Blume–Emery–Griffiths model on the strained honeycomb lattice, with J₁, J₂, J₃, K₁, h and D

The infinite strained honeycomb lattice has sites (0,0), (0,2), repeated with periods (1,3) and (−1,3), with metric R² = 4x² + y². Each site has a spin S = 0 or ±1, and H = Σ J SᵢSⱼ + Σ K Sᵢ²Sⱼ² + Σ D Sᵢ² − Σ h Sᵢ, counting each pair once, with couplings labelled by symmetry class.

class | R² | example | pairs per site
1 | 4 | (0,0) to (0,2) | 1/2
2 | 5 | (1,−1) to (0,0) | 1
3 | 13 | (0,0) to (1,3) | 2

Bound the ground-state energy per site, E₀, for (J₁, J₂, J₃, K₁, h, D) = (8, 4, 3, 1, 28, 1), (3, 2, 1, 1, 2, 1), (10, 5, 4, 11, 9, −1) and (4, 1, 1, 3, 1, 1).

With spatial averages M = ⟨S⟩, Q = ⟨S²⟩, C = ⟨SᵢSⱼ⟩ and X = ⟨Sᵢ²Sⱼ²⟩, the energy per site is E = (1/2)J₁C₁ + J₂C₂ + 2J₃C₃ + (1/2)K₁X₁ − hM + DQ. An inequality that holds in every state of a small cluster can be averaged over all the cluster's symmetry images. That makes it a linear constraint on these moments in any configuration, periodic or not. Below, a, b, c, … are the values on a cluster's sites, in order, and brackets give the classes of their pairs. Each step adds a constraint that the last optimum violates, and minimizes E again. The steps were picked from a wider search, with the final certificate known.

For (8, 4, 3, 1, 28, 1), E = −28M + Q + 4C₁ + 4C₂ + 6C₃ + (1/2)X₁. Term by term, E ≥ −42 at the moments (M, Q, C₁, C₂, C₃, X₁) = (1, 0, −1, −1, −1, 0).
On the site a (0,0), the integer N = a has ⟨N⟩ = M and ⟨N²⟩ = Q, so N(N−1) ≥ 0 gives L₁ = −M + Q ≥ 0. It was −1 at the last optimum; now linear programming gives E ≥ −41 at (1, 1, −1, −1, −1, 0).
On (0,0), (1,3) [in class 3], −a − b + ab ≥ −1 in all 3² states, so L₂ = 1 − 2M + C₃ ≥ 0. It was −2; now E ≥ −29 at (1, 1, −1, −1, 1, 0).
On (1,−1), (0,0) [in class 2], −a − b + ab ≥ −1 in all 3² states, so L₃ = 1 − 2M + C₂ ≥ 0. It was −2; now E ≥ −21 at (1, 1, −1, 1, 1, 0).
On (0,0), (0,2) [in class 1], −a − b + a² + b² + ab − a²b² ≥ 0 in all 3² states, so L₄ = −2M + 2Q + C₁ − X₁ ≥ 0. It was −1; now E ≥ −17 at (1, 1, 0, 1, 1, 0).
On the sites of L₄, −a² − b² + a²b² ≥ −1 in all 3² states, so L₅ = 1 − 2Q + X₁ ≥ 0. It was −1; now E ≥ −27/2 at (1/2, 1/2, 0, 0, 0, 0).
On the triangle a (1,−1), b (0,0), c (0,2) [bc in class 1; ab in 2; ac in 3], (a+b+c−1)(a+b+c−2) ≥ 0 gives L₆ = 2 − 9M + 3Q + 2C₁ + 2C₂ + 2C₃ ≥ 0. It was −1; now E ≥ −79/6 at (2/3, 2/3, 1/3, 1/3, 1/3, 1/3).
The certificate is E + 79/6 = L₁ + (16/3)L₂ + (10/3)L₃ + (10/3)L₄ + (23/6)L₅ + (1/3)L₆, in which no term is negative. From above, a search of periodic cells suggests S = 0 where y ≡ 0, 5 mod 9; otherwise S = +1 (6-site cell). Per cell SᵢSⱼ sums to 1 over 3, 2 over 6 and 4 over 12 pairs, which matches the optimum, so E₀ = −79/6.
Relative to the ordering energy (a uniformly random configuration’s energy minus this one’s), 8/9 + 79/6 = 253/18, the gap went 205%, 198%, 113%, 56%, 27%, 2.4%, 0, and dropping one constraint reopens it to 2.4% (L₁), 38% (L₂), 24% (L₃), 24% (L₄), 27% (L₅) or 2.4% (L₆). For general couplings the multipliers are (K₁ + h + D − J₁ − 2J₂ − 4J₃)/2 on L₁, (2J₃ + h − J₁ − 2J₂ − K₁ − D)/3 on L₂, (J₂ + h − J₁ − 4J₃ − K₁ − D)/3 on L₃, (J₁ − 4J₂ − 8J₃ − 2K₁ + 2h − 2D)/6 on L₄, (J₁ − 4J₂ − 8J₃ + K₁ + 2h − 2D)/6 on L₅ and (J₁ + 2J₂ + 4J₃ + K₁ − h + D)/6 on L₆. Varying J₃ alone, the proof holds for 5/2 ≤ J₃ ≤ 7/2. Below 5/2 the structure is beaten by S = +1 everywhere, with moments (1, 1, 1, 1, 1, 1). Above 7/2 it is beaten by S = −1 where y ≡ 0, 5 mod 9; otherwise S = +1 (6-site cell), with moments (1/3, 1, −1/3, −1/3, −1/3, 1).

For (3, 2, 1, 1, 2, 1), E = −2M + Q + (3/2)C₁ + 2C₂ + 2C₃ + (1/2)X₁. With L₁ to L₆, E ≥ −55/12 at (−5/12, 1/12, −1, −1, −1, 0).
On the sites of L₂, (a+b)(a+b−1) ≥ 0 gives L₇ = −M + Q + C₃ ≥ 0. It was −1/2; now E ≥ −4 at (−1/6, 5/6, −1, −1, −1, 2/3).
On the sites of L₆, (a+b+c)(a+b+c−1) ≥ 0 gives L₈ = −3M + 3Q + 2C₁ + 2C₂ + 2C₃ ≥ 0. It was −3; now E ≥ −2 at (−1, 1, −1, −1, −1, 1).
On the sites of L₆, b² + c² + ab + ac + bc − b²c² ≥ 0 in all 3³ states, so L₉ = 2Q + C₁ + C₂ + C₃ − X₁ ≥ 0. It was −2; now E ≥ −3/2 at (0, 2/3, 2/3, −1, −2/3, 1/3).
On the sites of L₆, a² + b² + 2ab + ac + bc ≥ 0 in all 3³ states, so L₁₀ = 2Q + C₁ + 2C₂ + C₃ ≥ 0. It was −2/3; now E ≥ −4/3 at (1/6, 5/6, 1/3, −2/3, −2/3, 2/3).
On the parallelogram a (1,−3), b (1,−1), c (0,0), d (0,2), add these lines, whose means follow the arrows:
  −2(a + d) − 4(b + c) → −12M
  6(b² + c²) + 2(a² + d²) → 16Q
  3(ab + cd) → 6C₁
  8bc → 8C₂
  5(ac + bd) → 10C₃
  −2(a²b² + c²d²) → −4X₁
Over 3⁴ states the least sum is 0, so L₁₁ = −6M + 8Q + 3C₁ + 4C₂ + 5C₃ − 2X₁ ≥ 0. It was −2/3; now E ≥ −7/6 at (1/6, 5/6, 0, −2/3, −1/3, 2/3).
The certificate is E + 7/6 = (7/6)L₅ + (1/6)L₈ + (1/6)L₉ + (1/4)L₁₀ + (1/4)L₁₁. Take S = 0 where y ≡ 2 mod 9; S = −1 for 0, 5; otherwise S = +1 (6-site cell). Per cell SᵢSⱼ sums to 0 over 3, −4 over 6 and −4 over 12 pairs, which matches the optimum, so E₀ = −7/6.
Relative to the ordering energy, 8/9 + 7/6 = 37/18, the gap went 166%, 138%, 41%, 16%, 8.1%, 0, and dropping one constraint reopens it to 41% (L₅), 6.5% (L₈), 8.1% (L₉), 12% (L₁₀) or 8.1% (L₁₁). The simpler choice of S = −1 where x ≡ 0 mod 2; otherwise S = +1 (4-site cell) has moments (0, 1, 1, −1, −1, 1), so the certificate's nonzero term is L₈ = 1, and it lies (1/6)·1 = 1/6 above the lower bound.

For (10, 5, 4, 11, 9, −1), E = −9M − Q + 5C₁ + 5C₂ + 8C₃ + (11/2)X₁. With L₁ to L₁₁, E ≥ −6 at (−1/6, 1/2, −1, 2/3, −2/3, 0).
On the sites of L₄, (a+b)(a+b−1) ≥ 0 gives L₁₂ = −M + Q + C₁ ≥ 0. It was −1/3, but (−1/6, 1/2, −2/3, 1/3, −2/3, 0) still reaches −6.
On the sites of L₄, ab + a²b² ≥ 0 in all 3² states, so L₁₃ = C₁ + X₁ ≥ 0. It was −2/3; now E ≥ −71/12 at (−1/12, 7/12, −1/6, −1/6, −2/3, 1/6).
On the sites of L₆, (2a+b+2c)(2a+b+2c−1) ≥ 0 gives L₁₄ = −5M + 9Q + 4C₁ + 4C₂ + 8C₃ ≥ 0. It was −1; now E ≥ −17/3 at (1/6, 5/6, −2/3, 1/3, −2/3, 2/3).
On a (1,−1), b (0,0), c (0,2), d (1,3), add:
  −(a + d) − 2(b + c) → −6M
  b² + c² → 2Q
  3bc → 3C₁
  ab + cd → 2C₂
  2(ac + bd) → 4C₃
  b²c² → X₁
Over 3⁴ states the least sum is −2, so L₁₅ = 2 − 6M + 2Q + 3C₁ + 2C₂ + 4C₃ + X₁ ≥ 0. It was −2/3; now E ≥ −113/20 at (3/20, 3/4, −1/10, −1/5, −3/5, 1/2).
On the sites of L₁₁, add:
  −2(a + d) − 4(b + c) → −12M
  6(b² + c²) + 2(a² + d²) → 16Q
  3(ab + cd) → 6C₁
  8bc → 8C₂
  6(ac + bd) → 12C₃
  −(a²b² + c²d²) → −2X₁
Over 3⁴ states the least sum is 0, so L₁₆ = −6M + 8Q + 3C₁ + 4C₂ + 6C₃ − X₁ ≥ 0. It was −1/10; now E ≥ −79/14 at (1/7, 5/7, −1/7, −1/7, −4/7, 3/7).
The certificate is E + 79/14 = (11/2)L₅ + (11/7)L₇ + (12/7)L₈ + (2/7)L₁₄ + (1/14)L₁₅ + (1/14)L₁₆. Take S = −1 where y ≡ 0, 5, 11, 15 mod 21; S = 0 for 6, 9, 17, 20; otherwise S = +1 (14-site cell). Per cell SᵢSⱼ sums to −1 over 7, −2 over 14 and −16 over 28 pairs, which matches the optimum, so E₀ = −79/14.
Relative to the ordering energy, 16/9 + 79/14 = 935/126, the gap went 4.8%, 4.8%, 3.7%, 0.32%, 0.096%, 0, and dropping one constraint reopens it to 62% (L₅), 4.0% (L₇), 4.8% (L₈), 2.6% (L₁₄), 0.32% (L₁₅) or 0.096% (L₁₆). As C₂ = −1/7 + L₅ − (3/7)L₇ + (3/14)L₈ − (3/14)L₁₄ − (3/7)L₁₅ + (4/7)L₁₆, any configuration within ε of E₀ has −1/7 − 6ε ≤ C₂ ≤ −1/7 + 8ε.

For (4, 1, 1, 3, 1, 1), E = −M + Q + 2C₁ + C₂ + 2C₃ + (3/2)X₁. With L₁ to L₁₆, E ≥ −4/5 at (−7/10, 1/2, 0, 0, −1, 0).
On the sites of L₆, a² + c² + ab + 2ac + bc ≥ 0 in all 3³ states, so L₁₇ = 2Q + C₁ + C₂ + 2C₃ ≥ 0. It was −1; now E ≥ −5/8 at (1/8, 5/8, −1/4, 0, −1/2, 1/4).
On the sites of L₁₁, add:
  −(a + b + c + d) → −4M
  a² + d² → 2Q
  ab + cd → 2C₁
  bc → C₂
  2(ac + bd) → 4C₃
  a²b² + c²d² → 2X₁
Over 3⁴ states the least sum is −1, so L₁₈ = 1 − 4M + 2Q + 2C₁ + C₂ + 4C₃ + 2X₁ ≥ 0. It was −1/4; now E ≥ −3/5 at (1/10, 7/10, −2/5, 0, −1/2, 2/5).
The certificate is E + 3/5 = (2/5)L₅ + (1/10)L₈ + (17/20)L₁₃ + (1/20)L₁₅ + (3/5)L₁₇ + (1/10)L₁₈. Take S = −1 where y ≡ 0, 5, 11 mod 15; S = 0 for 6, 9, 14; otherwise S = +1 (10-site cell). Per cell SᵢSⱼ sums to −2 over 5, 0 over 10 and −10 over 20 pairs, which matches the optimum, so E₀ = −3/5.
Relative to the ordering energy, 4/3 + 3/5 = 29/15, the gap went 10%, 1.3%, 0, and dropping one constraint reopens it to 16% (L₅), 1.3% (L₈), 21% (L₁₃), 0.57% (L₁₅), 10% (L₁₇) or 1.3% (L₁₈). For general couplings the multipliers are (10J₂ + 2K₁ − 2J₁ − h − 3D)/10 on L₅, (10J₂ + 3K₁ + h + 3D − 3J₁ − 10J₃)/10 on L₈, (9J₁ − 10J₂ − 10J₃ + K₁ − 3h + D)/20 on L₁₃, (7J₁ − 10J₂ + 10J₃ − 7K₁ + h − 7D)/20 on L₁₅, (J₁ + 5J₃ − K₁ − 2h − D)/5 on L₁₇ and (3K₁ + h + 3D − 3J₁)/10 on L₁₈. Varying J₂ alone, the proof holds for 9/10 ≤ J₂ ≤ 11/10. Below 9/10 the structure is beaten by S = −1 where y ≡ 0, 5 mod 6; otherwise S = +1 (4-site cell), with moments (0, 1, −1, 1, −1, 1).

The searches whose results were kept took 0.5 s.